Rydberg blockade on a king's graph with vacancies (22 atoms), at detuning Δ = 0

22 atoms sit on a square grid of spacing 1 (dots are empty):
  1  2  3  4  5  6
  7  8  9  . 10 11
 12 13 14 15 16 17
 18  . 19 20 21 22
A radius of 1.6 blockades 55 pairs. No such pair may be doubly excited. In units of half the Rabi frequency, H = −Σ σˣᵢ − Δk on the allowed configurations, where k counts excited atoms and Δ = 0. Bound the lowest energy E₀.

Bounds, including those on Hψ/ψ, ⟨k⟩ and the cliques' levels, are rounded outwards (lower ones down, upper ones up). Widths come from the printed bounds.

Keeping the blockade only inside the cliques {1,2,7,8}, {3,4,9}, {5,6,10,11}, {12,13,18}, {14,15,19,20}, {16,17,21,22} enlarges the space, which can only lower the energy. Each clique is then a superatom whose drive grows as √size, with lowest level −√4 = −2 and −√3 > −1.733, so E₀ ≥ −4×2 − 2×1.733 = −11.466.

Off-diagonal elements are ≤ 0, so E₀ ≥ min Hψ/ψ for any ψ > 0 (Barta). The N(k) configurations with k excitations leave at most F(k) atoms free to be excited. Take ψ = 0.5ᵏ. Then Hψ/ψ (last column) is lowest for an excited set that leaves the most free:
k | N | such a set | its free atoms | F | −k/0.5 − 0.5F ≥
0 | 1 | {} | {1…22} | 22 | −11
1 | 22 | {18} | {1…11,14,15,16,17,19,20,21,22} | 19 | −11.5
2 | 176 | {1,3} | {5,6,10…22} | 15 | −11.5
3 | 646 | {1,3,12} | {5,6,10,11,14,15,16,17,19,20,21,22} | 12 | −12
4 | 1150 | {1,3,5,12} | {14,15,16,17,19,20,21,22} | 8 | −12
5 | 947 | {1,3,5,12,14} | {16,17,21,22} | 4 | −12
6 | 284 | {1,3,5,12,14,16} | {} | 0 | −12
So this ψ gives E₀ ≥ −12.00. From above, ψ = 0.5ᵏ weights the rows by N×0.25ᵏ ≈ 1, 5.50, 11, 10.1, 4.49, 0.925, 0.0693. The unrounded weights give ⟨k⟩ ≥ 2.442, so E₀ ≤ −(2/0.5)⟨k⟩ ≤ −9.76.

Now let ψ be any function of k. Barta gives E₀ ≥ −11.83 if every ratio r(k) = ψ(k+1)/ψ(k) has F(k)r(k) ≤ 11.83 − k/r(k−1). Rounding each down:
  r(0) = 11.83/22 → 0.537
  r(1) = (11.83 − 1/0.537)/19 → 0.524
  r(2) = (11.83 − 2/0.524)/15 → 0.534
  r(3) = (11.83 − 3/0.534)/12 → 0.517
  r(4) = (11.83 − 4/0.517)/8 → 0.511
  r(5) = (11.83 − 5/0.511)/4 → 0.511
and finally 11.83 − 6/0.511 ≈ 0.088 ≥ 0. This is a tridiagonal eigenproblem with squared off-diagonals (k+1)F(k) = 22, 38, 45, 48, 40, 24. Rayleigh's upper bound replaces F(k) by its mean (k+1)N(k+1)/N(k), giving 22, 2²×176/22 ≈ 32.0, 3²×646/176 ≈ 33.0, 4²×1150/646 ≈ 28.5, 5²×947/1150 ≈ 20.6, 6²×284/947 ≈ 10.8.

Barta's and Rayleigh's bounds, each optimized separately, with parameters counted after symmetry and widths relative to the 10.06 that driving provably gains:
  ψ(k), from the two tridiagonal eigenvalues (6 parameters): [−11.8227, −9.7909], 20%
  a factor per excited atom (22 parameters, 0.1 s): [−11.4374, −10.0220], 14%
  × a function of k (27 parameters, 0.2 s): [−11.0230, −10.0275], 9.9%
  × a factor per free atom (45 parameters, 1 s): [−10.2570, −10.0580], 2.0%
  × pair factors at distance 2 in the blockade graph (103 parameters, 5 s): [−10.1858, −10.0587], 1.3%
  eigenvector (all 3226 configurations): [−10.0601, −10.0600]

Eigenvectors also give E₀ ≥ −9.4215 at Δ = −0.25 and −10.7572 at 0.25. By concavity in Δ, the ground state's ⟨k⟩ lies between 4(10.06 − 9.4215) = 2.554 and 4(10.7572 − 10.06) = 2.7888.